The vorticity at which a superconducting disc nucleates in a non-uniform field

The linearized Ginzburg–Landau operator H = (−i∇ − A)² + 4r² acts on the continuum disc r < 1, with ∂ψ/∂r = −½ψ at r = 1. The field is B = 2 + 4r², so A_φ = r + r³. Which angular factor e^(imφ) has the lowest level E, and what is E?

Bounds are rounded outwards (lower ones down, upper ones up). Gaps come from the printed numbers.

The enclosed flux is Φ = r² + r⁴ quanta, and sector m has the potential (m − Φ)²/r² + 4r². Since 0 ≤ Φ ≤ 2, any m < 0 or m > 2 has a higher potential everywhere than the nearer of those two, and can't be lowest. Put x = r² and write the radial function as r^|m| f(x). For f > 0 obeying the boundary conditions, a sector's lowest level lies within the range of Hf/f (Barta). When its numerator and denominator are expanded in x^j(1 − x)^(n − j), with n the larger degree, Hf/f is a weighted mean of the ratios of their coefficients. Numerical solutions suggest separating the sectors at 4.8.

m = 0: Hf = −4x f″ − 4f′ + (5x + 2x² + x³)f, with f′(1) = −(1/4)f(1).
  f = 8 − 7x + 3x², f′ = −7 + 6x,
  Hf/f = (28 − 8x − 19x² + 9x³ − x⁴ + 3x⁵)/(8 − 7x + 3x²).
The ratios are 28/8 ≈ 3.50, 132/33 ≈ 4.00, 229/55 ≈ 4.16, 184/47 ≈ 3.91, 68/21 ≈ 3.24, 12/4 ≈ 3.00, all below 4.8.

m = 1: Hf = −4x f″ − 8f′ − (2 − 3x − 2x² − x³)f, with f′(1) = −(3/4)f(1).
  f = 20 − 19x + 8x² − x³, f′ = −19 + 16x − 3x²,
  Hf/f = (112 − 94x + 15x² + 8x³ − 6x⁴ + 6x⁵ − x⁶)/(20 − 19x + 8x² − x³).
The ratios are 112/20 ≈ 5.60, 578/101 ≈ 5.72, 1225/213 ≈ 5.75, 1368/241 ≈ 5.68, 848/155 ≈ 5.47, 280/54 ≈ 5.19, 40/8 ≈ 5.00, all above 4.8.

m = 2: Hf = −4x f″ − 12f′ − (4 − x − 2x² − x³)f, with f′(1) = −(5/4)f(1).
  f = 11 − 9x + 2x², f′ = −9 + 4x,
  Hf/f = (64 − 17x + 5x² − 5x³ − 5x⁴ + 2x⁵)/(11 − 9x + 2x²).
The ratios are 64/11 ≈ 5.82, 303/46 ≈ 6.59, 577/76 ≈ 7.59, 548/62 ≈ 8.84, 252/25 ≈ 10.08, 44/4 ≈ 11.00, all above 4.8.

So the ground state has m = 0. Polynomials fitted to flatten Hf/f about the numerical energies, checked exactly, for it and for m = 1, which lies about 1.79 higher:
degree | E ≥ | E ≤ | m = 1 level ≥ | ≤ | E's gap/splitting | seconds
3 | 3.58 | 3.80 | 5.445 | 5.526 | 0.12 | 0.009
4 | 3.692 | 3.704 | 5.4852 | 5.4886 | 0.0067 | 0.01
6 | 3.69786 | 3.69798 | 5.486846 | 5.486900 | 6.7e-5 | 0.02
8 | 3.6979171 | 3.6979185 | 5.48687339 | 5.48687365 | 7.8e-7 | 0.03

The candidate sectors' lowest levels are about 3.698 (m = 0), 5.487 (m = 1) and 8.917 (m = 2).

The lowest sector as B is scaled:
factor | m | lower | upper
0.3 | 0 | 2.7454 | 2.7455
0.55 | 0 | 2.9773 | 2.9774
0.85 | 0 | 3.4186 | 3.4187
1 | 0 | 3.6979 | 3.6980
1.1 | 0 | 3.9030 | 3.9031